A metal ion with 7 nuclei, in a field

An electron spin 1/2 has H = 200 Sᶻ + Σ A S·I (model values, MHz) with 1 × ⁵¹V (I = 7/2, A = 50) and 6 × ¹⁴N (I = 1, A = 2). Bound the lowest energy E at M = Sᶻ + Σ Iᶻ = −6, 0 and 3.

Bounds are rounded outwards (lower ones down, upper ones up), and the pieces' minima and the coefficients in Hψ/ψ are rounded down. Gains and percentages come from the printed bounds.

A star of bonds has no sign problem, so by Perron–Frobenius each group's total spin K is maximal in the lowest state, K = (7/2, 6). Give each a piece A S·K + βSᶻ − μm, with m = Sᶻ + Kᶻ. These sum to H − μM if Σβ = 200 + μ, and then E ≥ μM + the sum of their minima. Their lower Breit–Rabi levels are −A/4 − μm − ½√(A²(K+½)² + 2Aβm + β²), or AK/2 ± β/2 − μm in the stretched states m = ±(K+½). With μ = 0, β = (193, 7) gives E ≥ −196.314 − 10.144 = −206.458 at every M.

Barta's bound is E ≥ min Hψ/ψ for any ψ > 0, with the off-diagonal elements made negative. View a group as 2K qubits with n up, and take ψ = Π zⁿ. To the diagonal energy, flip-flops add −Σ|A|z(2K − n)/2 with the electron up, and −Σ|A|n/(2z) with it down.

M = −6. The basis state Sᶻ = −1/2, Kᶻ = (1/2, −6) gives E ≤ −(200 + 50×1/2 − 2×6)/2 = −106.5. With μ = −18 the minima are:
  A = 50, β = 187, at m = 0: −12.5 − ½√(200² + 187²) ≥ −149.403
  A = 2, β = −5, at m = −13/2 (stretched): 6 + 2.5 − 117 ≥ −108.500
So E ≥ −149.403 − 108.500 + 108 = −149.903. With z = (1.16, 0.0219), Hψ/ψ is at least:
  electron up, Σn = 3: −196.763 + 54n₁ + 1.021n₂, least at (0, 3): −193.7
  electron down, Σn = 4: −6.5 − 46.552n₁ − 46.663n₂, least at (0, 4): −193.152
So E ≥ −193.7 by Barta. Diagonalizing 9 states certifies [−149.831, −149.830], with ⟨Kᶻ⟩ ≈ (0.34, −6.00).

M = 0. The basis state Sᶻ = −1/2, Kᶻ = (7/2, −3) gives E ≤ −(200 + 50×7/2 − 2×3)/2 = −184.5. With μ = −1.1 the minima are:
  A = 50, β = 165.9, at m = 3: −12.5 + 3.3 − ½√(200² + 49770 + 165.9²) ≥ −180.441
  A = 2, β = 33, at m = −5/2: −0.5 − 2.75 − ½√(13² − 330 + 33²) ≥ −18.482
So E ≥ −180.441 − 18.482 = −198.923. With z = (1.7, 1.7), Hψ/ψ is at least:
  electron up, Σn = 9: −311.4 + 67.5n₁ + 2.7n₂, least at (0, 9): −287.1
  electron down, Σn = 10: −6.5 − 39.706n₁ − 1.589n₂, least at (7, 3): −289.209
So E ≥ −289.209 by Barta. Diagonalizing 16 states certifies [−196.9435, −196.9434], with ⟨Kᶻ⟩ ≈ (3.46, −2.99).

M = 3. The basis state Sᶻ = −1/2, Kᶻ = (7/2, 0) gives E ≤ −(200 + 50×7/2)/2 = −187.5. With μ = −1 the minima are:
  A = 50, β = 166, at m = 3: −12.5 + 3 − ½√(200² + 49800 + 166²) ≥ −180.787
  A = 2, β = 33, at m = −3/2: −0.5 − 1.5 − ½√(13² − 198 + 33²) ≥ −18.279
So E ≥ −180.787 − 18.279 − 3 = −202.066. With z = (1.7, 68), Hψ/ψ is at least:
  electron up, Σn = 12: −1107 + 67.5n₁ + 69n₂, least at (7, 5): −289.5
  electron down, Σn = 13: −6.5 − 39.706n₁ − 1.015n₂, least at (7, 6): −290.532
So E ≥ −290.532 by Barta. Diagonalizing 15 states certifies [−199.7855, −199.7854], with ⟨Kᶻ⟩ ≈ (3.46, 0.01).

Each bound's distance from the upper end of E's enclosure, relative to that end's gain below the basis state. The last two bounds optimize a log ψ that is quadratic in the n's:
M | gain | pieces | Barta | quadratic, lower | quadratic, upper
−6 | 43.33 | 0.17% | 101% | −149.831 (<0.01%) | −149.830 (<0.01%)
0 | 12.4434 | 16% | 741% | −199.02 (17%) | −196.9428 (<0.01%)
3 | 12.2854 | 19% | 739% | −201.79 (16%) | −199.7848 (<0.01%)